Lowest level of a polyomino of 17 squares with free and repulsive walls

· · A B ·
C D E F ·
G H I J ·
K L M N O
· P · Q ·

In the union of these 17 unit squares, a particle has the energy ∫|∇ψ|² + ∮αψ², so that ∂ψ/∂n + αψ = 0 on the boundary. Here α = 1 along the top of O; and α = 0 (free, or Neumann) on every other wall. Bound the lowest eigenvalue λ, in the continuum. Also bound s = ∫ψ² over the wall with α = 1, for the normalized ground state.

Bounds are rounded outwards (lower ones down, upper ones up). Gaps and the bounds on s come from the printed numbers.

A constant ψ gives λ ≤ (1×1)/17 = 1/17. Along a straight run of squares, the energy per unit probability is at least the lowest level of an interval with the same length and end coefficients.

direction | runs | length | α at the ends | level ≥
along x | AB | 2 | 0, 0 | 0
along x | CDEF, GHIJ | 4 | 0, 0 | 0
along x | KLMNO | 5 | 0, 0 | 0
along x | P, Q | 1 | 0, 0 | 0
along y | AEIM, DHLP | 4 | 0, 0 | 0
along y | BFJNQ | 5 | 0, 0 | 0
along y | CGK | 3 | 0, 0 | 0
along y | O | 1 | 0, 1 | 0.7401

No square's two runs are cheaper than A's, so slicing gives only λ ≥ 0.

From above, try a piecewise bilinear ψ with these corner values:

 ·  · 16 16 16  ·
17 17 16 16 16  ·
17 17 16 15 15  ·
17 17 16 14 10  5
17 17 16 13 11  9
 · 16 17 12 12  ·

Summed over A to Q, ∫|∇ψ|² = (0 + 0 + 0 + 6 + 4 + 6 + 0 + 6 + 16 + 94 + 0 + 6 + 40 + 58 + 120 + 4 + 10)/6 = 185/3 and ∫ψ² = (9216 + 9216 + 10404 + 9804 + 8932 + 8652 + 10404 + 9804 + 8380 + 6604 + 10404 + 9804 + 7852 + 5212 + 2814 + 9802 + 5188)/36 = 35623/9. The integral of ψ² is 175/3 where α = 1. So λ ≤ 1080/35623 ≤ 0.03032.

Hersch's method gives each shared edge its own number p, and adds p∫ψ² over that edge to the energy on one side and −p∫ψ² on the other, which changes nothing in total. Each square then separates into intervals with these Robin coefficients at their ends (α at walls), and λ is at least the lowest square's level. The table gives each interval's two coefficients and its ground state, with rounded constants and coordinates measured within the square, and adds up the exact levels, each rounded down.

square | x ends: ground state | y ends: ground state | level ≥
A | (0, 0.007): cos(0.0836x) | (0.016, 0): cos(0.126(1−y)) | 0.0069 + 0.0159 = 0.0228
B | (−0.007, 0): cosh(0.0838(1−x)) | (0.03, 0): cos(0.172(1−y)) | −0.0071 + 0.0297 = 0.0226
C | (0, 0.019): cos(0.137x) | (0.004, 0): cos(0.0632(1−y)) | 0.0188 + 0.0039 = 0.0227
D | (−0.019, 0.029): cos(0.0970x + 0.19) | (0.014, 0): cos(0.118(1−y)) | 0.0094 + 0.0139 = 0.0233
E | (−0.029, 0.023): cosh(0.0817(1−x) + 0.29) | (0.047, −0.016): cos(0.173y − 0.27) | −0.0067 + 0.0299 = 0.0232
F | (−0.023, 0): cosh(0.152(1−x)) | (0.08, −0.03): cos(0.216y − 0.35) | −0.0232 + 0.0468 = 0.0236
G | (0, 0.026): cos(0.161x) | (0.001, −0.004): cosh(0.0548y + 0.018) | 0.0257 − 0.0031 = 0.0226
H | (−0.026, 0.055): cos(0.165x + 0.16) | (0.01, −0.014): cosh(0.0644y + 0.16) | 0.0273 − 0.0042 = 0.0231
I | (−0.055, 0.094): cos(0.183x + 0.29) | (0.039, −0.047): cosh(0.0993y + 0.42) | 0.0333 − 0.0099 = 0.0234
J | (−0.094, 0): cosh(0.311(1−x)) | (0.224, −0.08): cos(0.347y − 0.57) | −0.0971 + 0.1202 = 0.0231
K | (0, 0.024): cos(0.154x) | (0, −0.001): cosh(0.0316y) | 0.0238 − 0.0011 = 0.0227
L | (−0.024, 0.084): cos(0.238x + 0.10) | (−0.023, −0.01): cosh(0.182(1−y) − 0.055) | 0.0568 − 0.0332 = 0.0236
M | (−0.084, 0.162): cos(0.251x + 0.32) | (0, −0.039): cosh(0.199y) | 0.0627 − 0.0396 = 0.0231
N | (−0.162, 0.584): cos(0.535x + 0.29) | (−0.023, −0.224): cosh(0.513y − 0.045) | 0.2863 − 0.2632 = 0.0231
O | (−0.584, 0): cosh(0.847(1−x)) | (0, 1): cos(0.860y) | −0.7175 + 0.7401 = 0.0226
P | (0, 0): 1 | (0, 0.023): cos(0.151y) | 0.0228
Q | (0, 0): 1 | (0, 0.023): cos(0.151y) | 0.0228

Hence λ ≥ 0.0226, set by B, G and O. Subdividing tightens this. Each row below uses the optimal p on its grid for the lower bound, and Rayleigh–Ritz with piecewise biquadratic functions for the upper one. Graded parts grow as 1:3:5:… from both ends.

parts per side | numbers p | functions | lower | upper | gap/upper | time
1 | 23 | 91 | 0.0231 | 0.0267 | 13% | 10 ms
2 equal | 114 | 317 | 0.0246 | 0.0263 | 6.5% | 30 ms
4 graded | 500 | 1177 | 0.02551 | 0.02596 | 1.7% | 70 ms
8 graded | 2088 | 4529 | 0.02579 | 0.02592 | 0.50% | 0.3 s
16 graded | 8528 | 17761 | 0.025876 | 0.025907 | 0.12% | 1.3 s

If α = 1 is changed to β, the old ground state shows that the new level is at most 0.025907 + (β − 1)s.

β | lower | upper | hence
0.5 | 0.017959 | 0.017983 | s ≤ 0.0159
0.9 | 0.024645 | 0.024694 | s ≤ 0.0127
1.1 | 0.026939 | 0.026998 | s ≥ 0.0103
1.5 | 0.030357 | 0.030437 | s ≥ 0.00890

The best biquadratic trial state has s = 0.0115.